Conditions for an energy difference from 2-RDM bounds: 10 electrons in 8 orbitals of the molecule CC(N)(O)F

The molecule C₂H₆FNO (SMILES CC(N)(O)F, with its heavy atoms numbered from the left). Bond lengths in Å: C1–C2 1.52; C2–F 1.44; C1–H8 1.08. We keep 10 electrons in 8 localized RHF/6-31G orbitals, and freeze the other 32. Filled in the mean field: 1 = σ(C2–F), 2 = σ(C1–C2), 3 = σ(C1–H8), 4 = p(F), 5 = p(O). Empty: 6 = σ*(C2–F), 7 = σ*(C1–C2), 8 = σ*(C1–H8).

H = Σ h_pq E_pq + ½ Σ (pq|rs)(E_pq E_rs − δ_qr E_ps), where E_pq = a_p†a_q + b_p†b_q, and a and b annihilate up and down electrons. Our bounds are for this finite model, defined by these rounded integrals, with h_pq = h_qp, (pq|rs) = (qp|rs) = (rs|pq) and all others zero. Repulsion integrals under 15 were replaced by their mean field. All energies are in millihartree.
h11 = −5024, h22 = −4197, h33 = −3339, h44 = −4315, h55 = −3323, h66 = −3730, h77 = −3237, h88 = −2467, h12 = −122, h13 = 43, h14 = −3, h15 = 23, h16 = 206, h17 = 7, h18 = −64, h23 = −142, h24 = 48, h25 = −1, h26 = −140, h27 = 202, h28 = −49, h34 = −16, h35 = −14, h36 = 45, h37 = −95, h38 = −287, h45 = −4, h47 = 84, h48 = 56, h56 = 115, h67 = 88, h68 = 65, h78 = 6
(11|11) = 874, (11|22) = 378, (11|33) = 208, (11|44) = 733, (11|55) = 280, (11|66) = 649, (11|77) = 374, (11|88) = 212, (22|22) = 708, (22|33) = 406, (22|44) = 288, (22|55) = 290, (22|66) = 459, (22|77) = 635, (22|88) = 406, (33|33) = 681, (33|44) = 180, (33|55) = 206, (33|66) = 246, (33|77) = 420, (33|88) = 633, (44|44) = 886, (44|55) = 236, (44|66) = 521, (44|77) = 286, (44|88) = 185, (55|55) = 755, (55|66) = 330, (55|77) = 287, (55|88) = 201, (66|66) = 623, (66|77) = 452, (66|88) = 244, (77|77) = 620, (77|88) = 422, (88|88) = 636
(14|14) = 61, (16|16) = 168, (23|23) = 18, (26|26) = 28, (27|27) = 155, (28|28) = 17, (37|37) = 22, (38|38) = 157, (46|46) = 20, (56|56) = 22, (67|67) = 28, (78|78) = 21
(11|12) = 18, (11|16) = −140, (11|18) = 24, (11|26) = 40, (11|27) = −83, (11|36) = −23, (11|37) = 15, (11|38) = 32, (11|47) = −21, (11|48) = −16, (11|56) = −45, (11|67) = −36, (22|16) = 83, (22|17) = −24, (22|23) = 15, (22|27) = −26, (22|37) = 33, (22|38) = 92, (22|56) = −26, (33|16) = 29, (33|23) = 24, (33|27) = 90, (33|28) = 24, (33|36) = 34, (44|15) = 20, (44|16) = −196, (44|17) = 20, (44|18) = 20, (44|26) = 30, (44|27) = −42, (44|36) = −16, (44|38) = 27, (44|47) = −41, (44|48) = −24, (44|56) = −35, (44|67) = −30, (55|16) = 37, (55|27) = −45, (55|56) = 77, (55|67) = 15, (66|26) = 18, (66|27) = −118, (66|36) = −24, (66|37) = 21, (66|38) = 34, (66|56) = −37, (77|16) = 80, (77|17) = −20, (77|37) = 24, (77|38) = 100, (77|56) = −24, (88|16) = 26, (88|17) = −15, (88|23) = 15, (88|27) = 95, (88|28) = 17, (88|36) = 30, (88|38) = −18
(14|46) = −28, (15|16) = −19, (16|17) = −15, (16|27) = −37, (16|47) = 18, (23|28) = 15, (23|37) = 16, (23|78) = 15, (26|67) = −26, (27|36) = 18, (27|38) = 39, (28|78) = 17, (37|78) = 18

Let Δ be the energy of the lowest doublet with 9 electrons less that of the lowest singlet with 10, which is an ionization energy within these orbitals. The difference of two lower bounds only estimates Δ. A rigorous window takes each lower bound against the other state's upper bound, so its width is the sum of the two gaps. Which conditions narrow it? The variational 2-RDM (two-electron reduced density matrix) lower bound, or bootstrap, is a semidefinite program. Its unknowns are the one- and two-body moments (expectation values), and it minimizes ⟨H⟩ under conditions that the true state meets. The moments that it finds, the minimizer, need not be those of any state. They can be taken real, and averaged over spin rotations. For an open shell, averaging over rotations makes the program smaller but the bound weaker. We start with the sum rules ⟨N⟩ = 10, ⟨E_pq N⟩ = 10⟨E_pq⟩ and ⟨S²⟩ = 0 for the singlet, or ⟨N⟩ = 9, ⟨E_pq N⟩ = 9⟨E_pq⟩ and ⟨S²⟩ = ¾ for the doublet, and with ⟨O†O⟩ ≥ 0 for every O that removes two electrons (the P condition), adds two (Q) or moves one (G). At each step we try further conditions, going on to larger ones, up to a limit, if none gains much. We shortlist them by their results, and from that list keep for both states the cheapest that narrows the window at least three quarters as much as the best. Where a cost differs between the states we give the larger.

For orbital 1, say, α1 = a1†a1, β1 = b1†b1, α1′ = 1 − α1, n1 = E11, m1 = 2 − n1, q1 = n1 − 1, S1 is its spin, and z1, s1 and d1 project on zero, single and double occupation. Numbers are computed in floating point unless they are called proved. Proved bounds are rounded outwards. Unproved energies and gains can be off by 1 in their last digit, as we round them so that they add up. Working uses the printed numbers, an expectation value given without working uses the unrounded moments, and a 0 may be a small number rounded.

The upper bounds come from trial states. Their main configurations are given as the number of electrons in each orbital, with their weights rounded down.
With 10 electrons, the lowest singlet eigenvector is at −23877.372, with 22222000 97.5%, 22022002 0.79%, 20222020 0.65%, 02222200 0.61%, 21122011 0.10%, 11222110 0.07%.
With 9 electrons, the lowest doublet eigenvector is at −23360.032, with 22221000 57.4%, 22212000 23.8%, 21222000 6.4%, 22122000 4.0%, 12222000 3.3%, 12212100 0.83%.
They put Δ at 517.340.

Step 1. P, Q and G leave gaps of 2.409 and 13.873. So the difference of the two lower bounds has an error of −11.464, and the window on Δ has width 16.282.

We look at the singlet. We show a few of the moments, rounded, in units of 10⁻⁴. We mostly pick ones that differ a lot from the trial state's, or that a test below depends on.
moment | meaning | trial state | minimizer
m1n8 | holes in σ(C2–F) times electrons in σ*(C1–H8) | 3 | 135
m2n7 | holes in σ(C1–C2) times electrons in σ*(C1–C2) | 291 | 324
m3n6 | holes in σ(C1–H8) times electrons in σ*(C2–F) | 7 | 139
n6n8 | electrons in σ*(C2–F) times electrons in σ*(C1–H8) | 3 | 139
E62² | a pair from σ(C1–C2) to σ*(C2–F) | −265 | −522
E87² | a pair from σ*(C1–C2) to σ*(C1–H8) | 28 | 63
E72E63 | electrons from σ(C1–C2) to σ*(C1–C2) and from σ(C1–H8) to σ*(C2–F) | −326 | −655
Against the trial state, the minimizer changes the terms of H that move no electrons by +3.56. Among the others, it saves most on moving two electrons from σ(C1–C2) and σ(C1–H8) to σ*(C2–F) and σ*(C1–C2) (−1.18), then a pair from σ(C1–C2) to σ*(C2–F) (−0.72), then a pair from σ(C1–H8) to σ*(C1–H8) (−0.71).
With K = n6 + n7 + n8 electrons excited, ⟨K(K − 1)⟩/⟨K⟩ would be 1 for double excitations alone. It is 1.03 in the trial state and 2.12 in the minimizer, whose excitations come in larger bunches.

To find the numbered tests, we scan thousands of simple inequalities at the minimizer, and pick a few that it breaks, favouring short ones with a large estimated gain.

Erdahl's T1 condition is ⟨O†O + OO†⟩ ≥ 0 for any sum O of products of three annihilators. The three-body terms cancel.
(1) This tests the amplitude for moving a pair from σ*(C1–C2) to σ*(C1–H8) with the T1 operators u = a2a7b7, v = a2a8b8 and w = a2a6b6, writing (u,v) for ⟨u†v + vu†⟩.
(u,u) = ⟨α2α7β7 + α2′α7′β7′⟩ = ⟨α2′ − α2′α7 − α2′β7 + α7β7⟩ = 89 − 87 − 75 + 73 = 0
(v,v) = ⟨α2α8β8 + α2′α8′β8′⟩ = ⟨α2′ − α2′α8 − α2′β8 + α8β8⟩ = 89 − 20 − 23 + 89 = 135
(w,w) = ⟨α2α6β6 + α2′α6′β6′⟩ = ⟨α2′ − α2′α6 − α2′β6 + α6β6⟩ = 89 − 27 − 24 + 76 = 114
(u,v) = ⟨a8†b8†b7a7⟩ = 32
(u,w) = ⟨a7†b7†b6a6⟩ = 18
(v,w) = ⟨a8†b8†b6a6⟩ = 3
For O = 10u − 2v − w, (O,O) = 100(0) + 4(135) + 114 − 40(32) − 20(18) + 4(3) = −974, which is impossible. The trial state gives 422.

We look at the doublet. The unit is now 10⁻³.
moment | meaning | trial state | minimizer
q5 | excess electrons in p(O) | 397 | 569
s5 | p(O) singly occupied | 596 | 420
m3q5 | holes in σ(C1–H8) times excess electrons in p(O) | 50 | 93
S5·S8 | spin correlation of p(O) and σ*(C1–H8) | 0 | 4
E61 | an electron from σ(C2–F) to σ*(C2–F) | −15 | −42
Against the trial state, the minimizer changes the terms of H that move no electrons by +38.95. Among the others, it saves most on moving an electron from σ(C2–F) to σ*(C2–F) (−8.63), then an electron from σ(C1–C2) to σ(C1–H8) (−7.74), then an electron from σ(C1–C2) to p(F) (−5.20).

(2) X = β5 + α8 − α3′ takes integer values, so X(X − 1) ≥ 0.
⟨½X(X − 1)⟩ = ⟨α3′ − α3′β5 − α3′α8 + β5α8⟩ = 52 − 50 − 11 + 5 = −4, which is impossible. The trial state gives 0.3.

(3) W = S3·S8 − S5·S8 vanishes unless σ*(C1–H8) has an unpaired electron. If only orbital 3 has one too, W ≥ −¾, and if only 5 has, W ≥ −¼. If both have, W is 0 in the quartet and ±½√3 in the doublets. So, rounding down, W ≥ −⅞ s8.
⟨⅞ s8 + S3·S8 − S5·S8⟩ = ⅞(3) + (−2) − 4 ≈ −3.4, which is impossible. The trial state gives 0.6.

T2 is like T1, but for products of a creator followed by two annihilators. T2′ extends T2 by letting each of its two squares add its own single annihilators, on any of the same orbitals, to O. Braces limit O to some orbitals. Three sets in braces give the orbitals for each of O's three factors. Doublet or quartet limits O to that spin. We can ask that a few orbitals have a positive reduced density matrix, with only the electron numbers and spins that the other orbitals can complete. Its higher moments are new unknowns, shared with any other condition on those orbitals.
A condition's cost is its number of Lagrange multipliers: one for an equation or inequality, and r(r + 1)/2 for each spin block with r rows, which makes 6304 for P, Q and G. Its gain is the rise in the bound when we add it and solve again.
To search for good orbitals for a type of condition, we estimate the gains of many choices for one state, solve with up to three of the most promising, and list the best for that state. Other candidates may just take the orbitals of a numbered test. In all we solve with 13 conditions, and list 10.
condition | cost | singlet's gain | doublet's gain | error | width
(2) alone | 1 | 0.000 | 0.279 | −11.185 | 16.003
T1 on {2}{6,7,8}{6,7,8} | 51 | 0.241 | 0.000 | −11.705 | 16.041
density matrix of {3,5,8} | 105 | 0.000 | 0.342 | −11.122 | 15.940
T2 on {6}†{6,8}{1,2,3,5} | 172 | 0.051 | 1.128 | −10.387 | 15.103
T1 on {2,6,7,8} | 220 | 0.286 | 0.189 | −11.561 | 15.807
(3) for every choice of orbitals | 336 | 0.029 | 0.145 | −11.348 | 16.108
density matrices of {2,7,8}, {3,5,8}, {3,6,8} and {4,5,8} | 420 | 0.594 | 1.435 | −10.623 | 14.253
T2′ on {6,8}†{8}{2,3,4,5} | 442 | 0.031 | 0.388 | −11.107 | 15.863
T2′ on {2,3,7,8}†{8}{2,3,6,8} | 819 | 0.488 | 0.135 | −11.817 | 15.659
quartet T1 | 1596 | 0.352 | 2.367 | −9.449 | 13.563
We keep quartet T1, and the gaps become 2.057 and 11.506.

Step 2. The doublet has the larger gap. The unit is now 10⁻⁴.
moment | meaning | trial state | minimizer
q5 | excess electrons in p(O) | 3974 | 5568
s5 | p(O) singly occupied | 5963 | 4336
m3q5 | holes in σ(C1–H8) times excess electrons in p(O) | 502 | 871
n6n8 | electrons in σ*(C2–F) times electrons in σ*(C1–H8) | 7 | 213
E61 | an electron from σ(C2–F) to σ*(C2–F) | −153 | −415

The negative eigenvalues of the whole T1 matrix, over spin orbitals, add up to −1645 in those units, with most weight on products of the orbitals 358 (8%), 238 (5%), 146 (5%) and 138 (5%). Those of T2 add up to −8384, led by 6†27 (3%), 6†56 (3%), 6†38 (3%) and 5†16 (2%).

(4) X = α3′ + β6 − α8 takes integer values, so X(X − 1) ≥ 0.
⟨½X(X − 1)⟩ = ⟨α8 + α3′β6 − α3′α8 − β6α8⟩ = 104 + 32 − 102 − 57 = −23, which is impossible. The trial state gives 3.8.

(5) This tests the amplitude for moving an electron from σ(C1–C2) to p(O) with the T1 operators u = a3b5a8 and v = b2a3a8.
(u,u) = ⟨α3β5α8 + α3′β5′α8′⟩ = ⟨α3′ − α3′β5 − α3′α8 + β5α8⟩ = 486 − 466 − 102 + 57 = −25, which is already impossible
(v,v) = ⟨β2α3α8 + β2′α3′α8′⟩ = ⟨α8 + β2′α3′ − β2′α8 − α3′α8⟩ = 104 + 30 − 37 − 102 = −5, which is already impossible
(u,v) = ⟨b5†b2α3′ − b5†b2α8⟩ = 0 − 8 = −8
For O = 2u + v, (O,O) = 4(−25) + (−5) + 4(−8) = −137, which is impossible. The trial state gives 17.6.

We solve with 22 conditions, and list 10. From a long list like this one we also drop some at random, but never the best of all for that state.
condition | cost | singlet's gain | doublet's gain | error | width
(4) alone | 1 | 0.000 | 0.206 | −9.243 | 13.357
(5) alone | 1 | 0.000 | 0.265 | −9.184 | 13.298
(5) with any coefficients | 3 | 0.000 | 0.293 | −9.156 | 13.270
density matrix of {3,6,8} | 105 | 0.301 | 0.480 | −9.270 | 12.782
density matrices of {1,5,6}, {2,5,8}, {2,6,7} and {3,6,8} | 420 | 0.508 | 1.482 | −8.475 | 11.573
density matrices of {1,2,5,6} and {1,2,6,7} | 1888 | 0.478 | 2.533 | −7.394 | 10.552
T1 on {2,3,5,6,7,8} | 2695 | 0.906 | 2.334 | −8.021 | 10.323
T2′ on {1,2,5,6} | 2928 | 0.088 | 0.727 | −8.810 | 12.748
T1 on {1,2,3,5,6,7,8} | 6958 | 1.239 | 3.519 | −7.169 | 8.805
quartet T2 on {1,5,6,7,8}†{1,2,3,5,7,8}{2,3,4,5,6,7,8} | 9180 | 0.704 | 2.791 | −7.362 | 10.068
We keep T1 on {1,2,3,5,6,7,8}, and the gaps become 0.818 and 7.987.

Step 3. The doublet has the larger gap.
moment | meaning | trial state | minimizer
q5 | excess electrons in p(O) | 3974 | 5518
s5 | p(O) singly occupied | 5963 | 4414
m4n8 | holes in p(F) times electrons in σ*(C1–H8) | 51 | 177
S4·S8 | spin correlation of p(F) and σ*(C1–H8) | 0 | 26
E61 | an electron from σ(C2–F) to σ*(C2–F) | −153 | −432

(6) The spin of p(F) can couple to σ*(C1–H8) only while that holds one electron, and S4·S8 is −¾ in a singlet and ¼ in a triplet. So S4·S8 ≤ ¼ s8.
⟨¼ s8 − S4·S8⟩ = ¼(32) − 26 = −18, which is impossible. The trial state gives 6.5.

(7) This tests the amplitude for moving an electron from p(F) to σ*(C2–F) with the T1 operators u = a3b4a8, v = b3a4a8 and w = b3a6a8.
(u,u) = ⟨α3β4α8 + α3′β4′α8′⟩ = ⟨α8 + α3′β4′ − α3′α8 − β4′α8⟩ = 98 + 41 − 95 − 53 = −9, which is already impossible
(v,v) = ⟨β3α4α8 + β3′α4′α8′⟩ = ⟨α8 + β3′α4′ − β3′α8 − α4′α8⟩ = 98 + 41 − 80 − 35 = 24
(w,w) = ⟨β3α6α8 + β3′α6′α8′⟩ = ⟨β3′ − β3′α6 − β3′α8 + α6α8⟩ = 461 − 30 − 80 + 34 = 385
(u,v) = ⟨−a3†b4†b3a4⟩ = 20
(u,w) = ⟨−a6†b3†b4a3⟩ = 59
(v,w) = ⟨−a6†a4β3′ + a6†a4α8⟩ = −12 + (−3) = −15
For O = 6u − 2v − w, (O,O) = 36(−9) + 4(24) + 385 − 24(20) − 12(59) + 4(−15) = −1091, which is impossible. The trial state gives 163.

We solve with 10 conditions, and list 7.
condition | cost | singlet's gain | doublet's gain | error | width
(7) alone | 1 | 0.000 | 0.081 | −7.088 | 8.724
density matrix of {4,8} | 15 | 0.000 | 0.048 | −7.121 | 8.757
(6) for every choice of orbitals | 56 | 0.001 | 0.030 | −7.140 | 8.774
T1 on {3,4,6,8} | 220 | 0.000 | 0.170 | −6.999 | 8.635
density matrix of {3,4,6,8} | 944 | 0.105 | 0.443 | −6.831 | 8.257
T2 on {1,2,5,6}†{1,2,6}{1,5,7} | 2874 | 0.003 | 0.137 | −7.035 | 8.665
T1 on {1,2,3,4,5,6,7} | 6958 | 0.072 | 0.763 | −6.478 | 7.970
We keep T1 on {1,2,3,4,5,6,7}, and the gaps become 0.746 and 7.224.

Step 4. The doublet has the larger gap.
moment | meaning | trial state | minimizer
q5 | excess electrons in p(O) | 3974 | 5413
s5 | p(O) singly occupied | 5963 | 4520
m4n8 | holes in p(F) times electrons in σ*(C1–H8) | 51 | 192
S4·S8 | spin correlation of p(F) and σ*(C1–H8) | 0 | 35
E61 | an electron from σ(C2–F) to σ*(C2–F) | −153 | −417

(8) This tests the spins and occupations of σ(C1–H8), p(F) and σ*(C1–H8) with the T1 operators u = a3b4a8, v = a3a4b8 and w = b3a4a8.
(u,u) = ⟨α3β4α8 + α3′β4′α8′⟩ = ⟨α8 + α3′β4′ − α3′α8 − β4′α8⟩ = 99 + 42 − 97 − 60 = −16, which is already impossible
(v,v) = ⟨α3α4β8 + α3′α4′β8′⟩ = ⟨β8 + α3′α4′ − α3′β8 − α4′β8⟩ = 99 + 69 − 81 − 60 = 27
(w,w) = ⟨β3α4α8 + β3′α4′α8′⟩ = ⟨α8 + β3′α4′ − β3′α8 − α4′α8⟩ = 99 + 42 − 81 − 36 = 24
(u,v) = ⟨−a4†b8†b4a8⟩ = 23
(u,w) = ⟨−a3†b4†b3a4⟩ = 27
(v,w) = ⟨−a3†b8†b3a8⟩ = −16
For O = 2u − v − w, (O,O) = 4(−16) + 27 + 24 − 4(23) − 4(27) + 2(−16) = −245, which is impossible. The trial state gives 33.

(9) W = 3 S3·S8 − 2 S4·S8 vanishes unless σ*(C1–H8) has an unpaired electron. If only orbital 3 has one too, W ≥ −9/4, and if only 4 has, W ≥ −½. If both have, W is ¼ in the quartet and −¼ ± ½√19 in the doublets. So, rounding down, W ≥ −(5/2) s8.
⟨(5/2) s8 + 3 S3·S8 − 2 S4·S8⟩ = (5/2)(34) + 3(−24) − 2(35) = −57, which is impossible. The trial state gives 13.8.

We solve with 8 conditions, and list 7.
condition | cost | singlet's gain | doublet's gain | error | width
T1 on {3}{4}{8} | 4 | 0.000 | 0.261 | −6.217 | 7.709
density matrix of {3,4,8} | 105 | 0.000 | 0.393 | −6.085 | 7.577
(8) for every choice of orbitals | 168 | 0.000 | 0.261 | −6.217 | 7.709
(9) for every choice of orbitals | 336 | 0.003 | 0.096 | −6.385 | 7.871
density matrix of {3,4,6,8} | 944 | 0.102 | 0.675 | −5.905 | 7.193
T2 on {2,3,4,6,7,8}†{3,4}{2,3,6,7,8} | 8040 | 0.009 | 0.448 | −6.039 | 7.513
T2′ on {1,2,3,4,5,6,7,8}†{3,4,8}{3,6,8} | 9432 | 0.063 | 0.545 | −5.996 | 7.362
We keep the density matrix of {3,4,6,8}, and the gaps become 0.644 and 6.549.

Step 5. The doublet has the larger gap.
moment | meaning | trial state | minimizer
q5 | excess electrons in p(O) | 3974 | 5243
s5 | p(O) singly occupied | 5963 | 4690
m3n7 | holes in σ(C1–H8) times electrons in σ*(C1–C2) | 36 | 123
m4q5 | holes in p(F) times excess electrons in p(O) | 2574 | 3367
E61 | an electron from σ(C2–F) to σ*(C2–F) | −153 | −375

(10) X = m2 + m3 − n7 − n8, or 4 less the electrons in σ(C1–C2), σ(C1–H8), σ*(C1–C2) and σ*(C1–H8), takes integer values, so X² ≥ X.
⟨X⟩ = ⟨m2 + m3 − n7 − n8⟩ = 1136 + 889 − 212 − 197 = 1616
⟨X²⟩ = ⟨m2 + m3 + n7 + n8 + 2 z2 + 2 z3 + 2 d7 + 2 d8 + 2 m2m3 − 2 m2n7 − 2 m2n8 − 2 m3n7 − 2 m3n8 + 2 n7n8⟩ = 1136 + 889 + 212 + 197 + 2(75) + 2(86) + 2(67) + 2(79) + 2(134) − 2(324) − 2(101) − 2(123) − 2(352) + 2(33) = 1582
⟨½X(X − 1)⟩ = ½(1582) − ½(1616) = −17, which is impossible. The trial state gives 9.7. Mixing in 17/26.7 ≈ 64% of the trial state would repair it, so alone it can close at most that much of the gap.

(11) X = β5 + β6 − β1′ − α4′ − β4′ takes integer values, so X(X − 1) ≥ 0.
⟨½X(X − 1)⟩ = ⟨β1′ + α4′ + β4′ + β1′α4′ + β1′β4′ − β1′β5 − β1′β6 + α4′β4′ − α4′β5 − β4′β5 − α4′β6 − β4′β6 + β5β6⟩ = 317 + 1710 + 1710 + 40 + 23 − 296 − 138 + 11 − 1697 − 1697 − 79 − 67 + 146 = −17, which is impossible. The trial state gives 8.8. So alone it can close at most 17/25.8 ≈ 66% of the gap.

We solve with 8 conditions, and list 6.
condition | cost | singlet's gain | doublet's gain | error | width
(10) alone | 1 | 0.000 | 0.060 | −5.845 | 7.133
(11) alone | 1 | 0.000 | 0.132 | −5.773 | 7.061
density matrix of {1,2,5,6} | 944 | 0.007 | 0.363 | −5.549 | 6.823
density matrix of {2,3,7,8} | 944 | 0.065 | 0.397 | −5.573 | 6.731
T1 on {1,2,3,4,6,7,8} | 6958 | 0.036 | 0.138 | −5.803 | 7.019
T2 on {1,2,3,5,6,7}†{6,7}{1,2,3,5,6} | 8040 | 0.015 | 0.392 | −5.528 | 6.786
We keep the density matrix of {2,3,7,8}, and the gaps become 0.579 and 6.152.

In one more step we find no promising test that differs much from the earlier ones. We solve with 7 conditions, but the one that we would keep narrows the window by only 5%. We stop without it.

For comparison, P, Q and G would leave 0.682 and 6.208 with all of T1 at a cost of 15792, or 0.028 and 0.549 with all of T2′ at a cost of 164856.

For the member of the multiplet with Sz = S, which S₊ annihilates, instead of the average over rotations, P, Q and G alone would cost 18200 and leave an energy gap of 7.584 for the doublet.

For the conditions that we kept, the Lagrange multipliers write H as a constant plus terms with nonnegative expectation values (a sum-of-squares certificate, too long to print). Rounding them and the trial states, checking in exact arithmetic and rounding the result outwards proves −23877.952 ≤ E(singlet) ≤ −23877.372 and −23366.185 ≤ E(doublet) ≤ −23360.031.
So 511.187 ≤ Δ ≤ 517.921.